Proving the ground-state spin of a complete bipartite graph of 3 and 5 sites as the repulsion varies

The eight sites have one orbital each, and the 15 bonds are 3–4, 1–4, 1–5, 1–6, 1–7, 1–8, 2–4, 2–5, 2–6, 2–7, 2–8, 3–5, 3–6, 3–7 and 3–8. The Hamiltonian is H = −t Σ hᵢⱼ + U Σ nᵢ↑nᵢ↓ + V Σ (nᵢ − 1)(nⱼ − 1), where hᵢⱼ = Σσ (c†ᵢσ cⱼσ + h.c.) hops along a bond. Here t = 1 and V = 2 on the bonds, so energies are in units of t.

E(S) is the finite model's lowest energy with seven electrons and total spin S. Which spin is lowest at each point of 4 ≤ U ≤ 16?

Lower bounds are rounded down, intervals where the spin is proved are rounded inwards, and those that contain a crossing outwards. Percentages come from the printed intervals.

The one-electron levels are ±3.873 and 0 (six times), so seven free electrons leave an open shell, with five in the six orbitals at 0. Values on a grid prove nothing in between, but each E is a minimum of functions linear in U, and so is concave. It therefore lies above the chord through any two lower bounds, between their points, and below the straight line ⟨H(U)⟩ of any one trial state, whose slope is that state's number of doubly occupied sites. The lower bounds below come from verified Cholesky factorizations (the numbers of multiplets are 2352 for S = 1/2 and 1344 for S = 3/2; 28 s in all), and the lines from the lowest state at each point, rounded upwards.

U | E(1/2) ≥ | line above E(1/2) | E(3/2) ≥ | line above E(3/2) | other spins ≥
4 | −15.0985 | −26.0548 + 2.7391U | −8.4015 | −14.7599 + 1.5897U | −6.4785
7.7 | −5.3459 | −24.5836 + 2.4985U | −5.1643 | −7.3695 + 0.2864U | −5.0752
7.8 | −5.1296 | −7.1243 + 0.2558U | −5.1359 | −7.335 + 0.282U | −5.0501
8 | −5.0794 | −7.0543 + 0.2469U | −5.0804 | −7.2662 + 0.2733U | −5.0016
8.2 | −5.0309 | −6.9853 + 0.2384U | −5.0266 | −7.198 + 0.2649U | −4.9551
9 | −4.8529 | −6.7199 + 0.2075U | −4.8366 | −6.4776 + 0.1824U | −4.7881
9.5 | −4.7534 | −6.5635 + 0.1906U | −4.7499 | −6.3151 + 0.1648U | −4.6973
10 | −4.6620 | −6.4146 + 0.1753U | −4.6715 | −6.1638 + 0.1493U | −4.6156
12 | −4.3623 | −5.8943 + 0.1277U | −4.4228 | −5.6609 + 0.1032U | −4.3598
16 | −3.9725 | −5.1553 + 0.074U | −4.1182 | −5.012 + 0.0559U | −4.0579

The lines above E(3/2) from U = 12 and 16 meet at U ≈ 13.719, at a height of −4.2451. The nearest rival chord, under the other spins, is at −4.2301 there and clears both ends too, so S = 3/2 on that whole interval. Between U = 9.5 and 10, the chord under E(3/2) minus the line −6.5635 + 0.1906U above E(1/2) goes from 0.0029 to −0.0140, which gives S = 1/2 from 9.5 up to 9.585. Between U = 10 and 9.5, the chord under E(1/2) minus the line −6.1638 + 0.1493U above E(3/2) goes from 0.0088 to −0.00795, which gives S = 3/2 from 10 down to 9.738. The points were chosen one at a time, each near the middle of a long stretch that was still open. Using every interval's chords and the lines from its two ends, they decide this much:

point added | proved | share of the range left open
4 and 16 | S = 1/2 on (4, 6.81); S = 3/2 on (15.84, 16) | 75%
12 | S = 1/2 on (4, 6.98); S = 3/2 on (11.96, 16) | 42%
10 | S = 1/2 on (4, 7.16); S = 3/2 on (10, 16) | 24%
8 | S = 1/2 on (4, 7.508); S = 3/2 on (8, 8.006) and (9.852, 16) | 19%
9 | S = 1/2 on (4, 7.508) and (8.565, 9.372); S = 3/2 on (8, 8.008) and (9.789, 16) | 12%
8.2 | S = 1/2 on (4, 7.508) and (8.059, 9.372); S = 3/2 on (8, 8.012) and (9.789, 16) | 8.0%
7.8 | S = 1/2 on (4, 7.562) and (8.059, 9.372); S = 3/2 on (7.798, 8.012) and (9.789, 16) | 5.8%
9.5 | S = 1/2 on (4, 7.562) and (8.059, 9.585); S = 3/2 on (7.798, 8.012) and (9.717, 16) | 3.5%
7.7 | S = 1/2 on (4, 7.781) and (8.059, 9.585); S = 3/2 on (7.797, 8.012) and (9.717, 16) | 1.6%

The doublet and the quartet cross somewhere in 7.781 ≤ U ≤ 7.797. The quartet and the doublet cross somewhere in 8.012 ≤ U ≤ 8.059. At U = 8 their lines' slopes are 0.2733 and 0.2469, so raising U favours the doublet. The doublet and the quartet cross somewhere in 9.585 ≤ U ≤ 9.717. At U = 9.5 their lines' slopes are 0.1906 and 0.1648, so raising U favours the quartet.